Two-electron density-matrix bounds for nitrosamine (H₂NNO) with N1–H1 at 1.2 Å, (8e, 7o)

The model geometry is planar Cs, with these bond lengths in Å: N1–N2 1.32; N2–O 1.20; N1–H1 1.02; N1–H2 1.01. Angles: O–N2–N1 115°, H1–N1–N2 120°, H2–N1–N2 118°. Dihedral: H1–N1–N2–O 0°. From there N1–H1 is set to 1.2 Å, the pieces moving rigidly. H is the Coulomb Hamiltonian of 8 electrons in the 7 natural orbitals of a ¹A′ CASSCF/cc-pVDZ solution, with 8 inner orbitals (8 a′) kept full. This finite model is defined by its integrals in double precision, and its lower bounds say nothing about the continuum.

Orbitals (Cs labels; main atomic weights):
1 (a″): π(N1–N2); N1 2p 67%, N2 2p 30%
2 (a′): σ(N1–N2); N2 2p 34%, N1 2p 30%, N1 2s 24%
3 (a′): σ(N1–H1); N1 2p 51%, H1 1s 33%
4 (a″): mixed π; O 2p 65%, N 2p 34%
5 (a″): π*(N1–N2, N2–O); N2 2p 52%, O 2p 31%
6 (a′): σ*(N1–H1); H1 1s 53%, N1 2p 19%
7 (a′): σ*(N1–N2); N1 2p 39%, N2 2p 31%

The determinant Φ with occupations |2222000⟩ lies at −184.8178 hartree. E is H's lowest singlet eigenvalue, in millihartree (mEh) from there, and −E will be called the correlation energy. How closely does each positivity condition bound E, and what does it forbid?

Energy bounds are rounded outwards (lower ones down, upper ones up). The gaps and percentages that follow come from the printed numbers, and are rounded down where marked ≥.

⟨H⟩ is linear in the one- and two-electron density matrices (the moments), so its minimum under conditions that every state obeys is a lower bound, here certified in interval arithmetic. The minimizing moments are called the optimum. With annihilators a, occupations n = a†a and their total N, ⟨B†B⟩ ≥ 0 for any linear combination B of monomials aa (D), a†a† (Q) or a†a (G). For aaa (T1) or a†aa (T2), the three-electron terms cancel in ⟨B†B + BB†⟩ ≥ 0. The moments are spin-invariant, and obey the sum rules ⟨X(N − 8)⟩ = ⟨XS_z⟩ = 0 for X = 1 or a†a. So the 8 electrons form 10 singlet and 18 triplet pairs, and the 6 holes 6 and 9. The 353 distinct moments fill blocks of these sizes.
operators | A′ | A″
D, Q, spin 0 | 16 | 12
D, Q, spin 1 | 9 | 12
G, spin 0 | 25 | 24
G, spin 1 | 25 | 24
T1, spin 1/2 | 56 | 56
T1, spin 3/2 | 16 | 19
T2, spin 1/2 | 172 | 171
T2, spin 3/2 | 72 | 75

H couples Φ by V = 165 mEh to a function with occupations |2220200⟩ that lies Δ = 800 above it, so those two alone reach about Δ/2 − √(V² + Δ²/4) = −33. Full CI (254 ¹A′ functions) gives a state Ψ with the leading weights |2222000⟩ 0.928, |2220200⟩ 0.033, |2202020⟩ 0.0077, |1122101⟩ 0.0039, |1212101⟩ 0.0038, |0222200⟩ 0.0034 and occupations 1.980, 1.977, 1.966, 1.930, 0.089, 0.033, 0.025. Ψ proves E ≤ −106.432 and is numerically exact, so a lower bound's gap to that is its own slack. Among cheaper upper bounds, CISD (49 functions) gives −100.3, CISDT (131 functions) gives −102.5 and CISDTQ (218 functions) gives −106.307.

In the ladder, Pauli caps each spin orbital at one electron. An eigenvalue is the least value of a condition's mean square over B with coefficients of norm 1, and the last column has those below −10⁻⁵ of the next two conditions, at each optimum.
conditions | E ≥ | gap | gap over −E | seconds | eigenvalues
D | −3975 | 3868.568 | 3635% | 0.03 | Q −3.0, G −12
D+Pauli | −3183 | 3076.568 | 2891% | 0.03 | Q −1.0, G −4.4
DQ | −487 | 380.568 | 358% | 0.04 | G −1.0, T1 −0.30
DG | −127.5 | 21.068 | 20% | 0.07 | Q −0.056, T1 −0.049
DQG | −113.87 | 7.438 | 7.0% | 0.08 | T1 −0.0054, T2 −0.0082
DQG+T1 | −108.92 | 2.488 | 2.3% | 0.2 | T2 −0.0020
DQG+T2 | −106.769 | 0.337 | 0.32% | 1.1 | –
DQG+T1+T2 | −106.769 | 0.337 | 0.32% | 1.3 | –

D alone lets orbital 4 [mixed π] hold 3.00 electrons, and Pauli closes 20% of the D gap.

The D+Pauli optimum violates Q, for example on orbitals 2 [σ(N1–N2)] and 3 [σ(N1–H1)]. Take B₁ = a†₃↑a†₃↓ and B₂ = a†₂↑a†₂↓.
rounded mean of | Ψ | D+Pauli
B₁†B₁ = (1−n₃↑)(1−n₃↓) = 1 − n₃↑ − n₃↓ + n₃↑n₃↓ | 0.011 | −0.085
B₂†B₂ = (1−n₂↑)(1−n₂↓) = 1 − n₂↑ − n₂↓ + n₂↑n₂↓ | 0.005 | −0.277
B₁†B₂ = a₃↓a₃↑a†₂↑a†₂↓ = a†₂↑a†₂↓a₃↓a₃↑ | 0.003 | −0.742
The last column's −0.277 for B₂ is already impossible, and the cross term makes it worse. For B = B₁ + B₂, ⟨B†B⟩ = −0.085 − 0.277 − 2×0.742 = −1.846, against 0.022 in Ψ. In all, Q closes 88% of the D+Pauli gap. Imposing this 2×2 block alone gives E ≥ −2994, or 7.0% of the gain from Q. All of Q on these 2 orbitals gives E ≥ −2752, or 16% of that gain.

The DQ optimum violates G, for example on orbitals 1 [π(N1–N2)], 5 [π*(N1–N2, N2–O)] and 6 [σ*(N1–H1)]. Take B₁ = a†₁↑a₆↓ and B₂ = a†₅↑a₆↓.
rounded mean of | Ψ | DQ
B₁†B₁ = (1−n₁↑)n₆↓ = n₆↓ − n₁↑n₆↓ | 0.001 | 0.113
B₂†B₂ = (1−n₅↑)n₆↓ = n₆↓ − n₅↑n₆↓ | 0.014 | 0.025
B₁†B₂ = −n₆↓a†₅↑a₁↑ | 0.000 | −0.110
In the last column the cross term's size exceeds the Cauchy–Schwarz limit √(0.113×0.025) = 0.053. For B = B₁ + B₂, ⟨B†B⟩ = 0.113 + 0.025 − 2×0.110 = −0.082, against 0.015 in Ψ. In all, G closes 98% of the DQ gap. Imposing this 2×2 block alone gives E ≥ −485, or 0.5% of the gain from G. All of G on these 3 orbitals gives E ≥ −472, or 4.0% of that gain.

The DG optimum violates Q, for example on orbitals 1 [π(N1–N2)], 4 [mixed π] and 5 [π*(N1–N2, N2–O)]. Take B₁ = a†₅↑a†₅↓, B₂ = a†₄↑a†₄↓ and B₃ = a†₁↑a†₁↓.
rounded mean of | Ψ | DG
B₁†B₁ = (1−n₅↑)(1−n₅↓) = 1 − n₅↑ − n₅↓ + n₅↑n₅↓ | 0.949 | 0.935
B₂†B₂ = (1−n₄↑)(1−n₄↓) = 1 − n₄↑ − n₄↓ + n₄↑n₄↓ | 0.034 | 0.033
B₃†B₃ = (1−n₁↑)(1−n₁↓) = 1 − n₁↑ − n₁↓ + n₁↑n₁↓ | 0.004 | 0.005
B₁†B₂ = a₅↓a₅↑a†₄↑a†₄↓ = a†₄↑a†₄↓a₅↓a₅↑ | −0.178 | −0.200
B₁†B₃ = a₅↓a₅↑a†₁↑a†₁↓ = a†₁↑a†₁↓a₅↓a₅↑ | −0.058 | −0.118
B₂†B₃ = a₄↓a₄↑a†₁↑a†₁↓ = a†₁↑a†₁↓a₄↓a₄↑ | 0.011 | −0.007
For B = B₁ + 2B₂ + 2B₃, the last column gives ⟨B†B⟩ = 0.935 + 4×0.033 + 4×0.005 − 4×0.200 − 4×0.118 − 8×0.007 = −0.241, against 0.245 in Ψ. In all, Q closes 65% of the DG gap. Imposing this 3×3 block alone gives E ≥ −123.39, or 30% of the gain from Q. All of Q on these 3 orbitals gives E ≥ −120.75, or 50% of that gain.

The DQG optimum violates T1, for example on orbitals 1 [π(N1–N2)], 4 [mixed π] and 5 [π*(N1–N2, N2–O)]. Take B₁ = a₄↓a₄↑a₁↑ and B₂ = a₅↓a₅↑a₁↑ (braces are anticommutators).
rounded mean of | Ψ | DQG
{B₁†, B₁} = n₁↑n₄↑n₄↓ + (1−n₁↑)(1−n₄↑)(1−n₄↓) = 1 − n₁↑ − n₄↑ − n₄↓ + n₁↑n₄↑ + n₁↑n₄↓ + n₄↑n₄↓ | 0.9542 | 0.9526
{B₂†, B₂} = n₁↑n₅↑n₅↓ + (1−n₁↑)(1−n₅↑)(1−n₅↓) | 0.0344 | 0.0329
{B₁†, B₂} = [n₁↑ + (1−n₁↑)]a†₄↑a†₄↓a₅↓a₅↑ = a†₄↑a†₄↓a₅↓a₅↑ | −0.1783 | −0.1840
In the last column the cross term's size exceeds the Cauchy–Schwarz limit √(0.9526×0.0329) = 0.1770. For B = B₁ + 5B₂, ⟨B†B + BB†⟩ = 0.9526 + 25×0.0329 − 10×0.1840 = −0.0649, against 0.0312 in Ψ. In all, T1 closes 67% of the DQG gap. Imposing this 2×2 block alone gives E ≥ −113.73, or 2.8% of the gain from T1. All of T1 on these 3 orbitals gives E ≥ −113.31, or 11% of that gain.

The DQG optimum violates T2, for example on orbitals 2 [σ(N1–N2)], 3 [σ(N1–H1)], 5 [π*(N1–N2, N2–O)] and 6 [σ*(N1–H1)]. Take B₁ = a†₅↓a₆↑a₂↑ and B₂ = a†₅↓a₆↑a₃↑.
rounded mean of | Ψ | DQG
{B₁†, B₁} = n₂↑(1−n₅↓)n₆↑ + (1−n₂↑)n₅↓(1−n₆↑) = n₅↓ − n₂↑n₅↓ + n₂↑n₆↑ − n₅↓n₆↑ | 0.0115 | 0.0064
{B₂†, B₂} = n₃↑(1−n₅↓)n₆↑ + (1−n₃↑)n₅↓(1−n₆↑) | 0.0055 | 0.0008
{B₁†, B₂} = [(1−n₅↓)n₆↑ − n₅↓(1−n₆↑)]a†₂↑a₃↑ = −(n₅↓ − n₆↑)a†₂↑a₃↑ | −0.0060 | −0.0057
In the last column the cross term's size exceeds the Cauchy–Schwarz limit √(0.0064×0.0008) = 0.0023. For B = B₁ + B₂, ⟨B†B + BB†⟩ = 0.0064 + 0.0008 − 2×0.0057 = −0.0042, against 0.0050 in Ψ. In all, T2 closes 95% of the DQG gap. Imposing this 2×2 block alone gives E ≥ −113.74, or 1.8% of the gain from T2. All of T2 on these 4 orbitals gives E ≥ −113.71, or 2.3% of that gain.

The DQG+T1 optimum violates T2, for example on orbitals 1 [π(N1–N2)], 4 [mixed π], 5 [π*(N1–N2, N2–O)], 6 [σ*(N1–H1)] and 7 [σ*(N1–N2)]. Take B₁ = a†₇↓a₇↑a₅↑, B₂ = a†₆↓a₆↑a₅↑, B₃ = a†₁↓a₅↑a₁↑ and B₄ = a†₄↓a₅↑a₄↑.
rounded mean of | Ψ | DQG+T1
{B₁†, B₁} = n₅↑n₇↑(1−n₇↓) + (1−n₅↑)(1−n₇↑)n₇↓ = n₇↓ + n₅↑n₇↑ − n₅↑n₇↓ − n₇↑n₇↓ | 0.00546 | 0.00535
{B₂†, B₂} = n₅↑n₆↑(1−n₆↓) + (1−n₅↑)(1−n₆↑)n₆↓ | 0.00324 | 0.00267
{B₃†, B₃} = n₁↑(1−n₁↓)n₅↑ + (1−n₁↑)n₁↓(1−n₅↑) | 0.00111 | 0.00093
{B₄†, B₄} = n₄↑(1−n₄↓)n₅↑ + (1−n₄↑)n₄↓(1−n₅↑) | 0.00065 | 0.00058
{B₁†, B₂} = [n₅↑ + (1−n₅↑)]a†₆↓a†₇↑a₇↓a₆↑ = a†₆↓a†₇↑a₇↓a₆↑ | −0.00170 | −0.00176
{B₁†, B₃} = −[n₅↑ + (1−n₅↑)]a†₁↓a†₇↑a₇↓a₁↑ = −a†₁↓a†₇↑a₇↓a₁↑ | −0.00092 | −0.00106
{B₁†, B₄} = −[n₅↑ + (1−n₅↑)]a†₄↓a†₇↑a₇↓a₄↑ = −a†₄↓a†₇↑a₇↓a₄↑ | 0.00004 | 0.00003
{B₂†, B₃} = −[n₅↑ + (1−n₅↑)]a†₁↓a†₆↑a₆↓a₁↑ = −a†₁↓a†₆↑a₆↓a₁↑ | −0.00036 | −0.00057
{B₂†, B₄} = −[n₅↑ + (1−n₅↑)]a†₄↓a†₆↑a₆↓a₄↑ = −a†₄↓a†₆↑a₆↓a₄↑ | −0.00024 | −0.00056
{B₃†, B₄} = [n₅↑ + (1−n₅↑)]a†₁↑a†₄↓a₄↑a₁↓ = a†₁↑a†₄↓a₄↑a₁↓ | −0.00043 | −0.00046
For B = B₁ + B₂ + 2B₃ + 2B₄, the last column gives ⟨B†B + BB†⟩ = 0.00535 + 0.00267 + 4×0.00093 + 4×0.00058 − 2×0.00176 − 4×0.00106 + 4×0.00003 − 4×0.00057 − 4×0.00056 − 8×0.00046 = −0.00178, against 0.00298 in Ψ. In all, T2 closes 86% of the DQG+T1 gap. Imposing this 4×4 block alone gains next to nothing. All of T2 on these 5 orbitals gives E ≥ −108.87, or 2.3% of the gain from T2.

The optima's moments, here and above, are uncertified. In this selection, n with no arrow counts both spins, and S is an orbital's spin.
rounded mean of | Ψ | DQG+T1+T2 | DQG+T1 | DQG | DQ
n₁ | 1.980 | 1.980 | 1.978 | 1.974 | 1.709
n₂ | 1.977 | 1.977 | 1.976 | 1.974 | 1.790
n₃ | 1.966 | 1.966 | 1.964 | 1.964 | 1.790
n₄ | 1.930 | 1.930 | 1.928 | 1.924 | 1.464
n₅ | 0.089 | 0.089 | 0.092 | 0.097 | 0.527
n₆ | 0.033 | 0.033 | 0.035 | 0.037 | 0.453
n₇ | 0.025 | 0.026 | 0.027 | 0.030 | 0.267
a†₅↑a†₅↓a₄↓a₄↑ | −0.178 | −0.178 | −0.180 | −0.184 | −0.217
a†₆↑a†₆↓a₃↓a₃↑ | −0.089 | −0.089 | −0.091 | −0.097 | −0.101
a†₅↑a†₅↓a₁↓a₁↑ | −0.058 | −0.058 | −0.062 | −0.067 | −0.156
S₁·S₅ | −0.007 | −0.007 | −0.007 | −0.007 | −0.101
S₃·S₇ | −0.004 | −0.004 | −0.004 | −0.005 | −0.025

So −106.769 ≤ E ≤ −106.432. CISD provably holds at least 100.3/113.87 ≥ 88.0% of the correlation energy by DQG, and 100.3/106.769 ≥ 93.9% by DQG+T1+T2.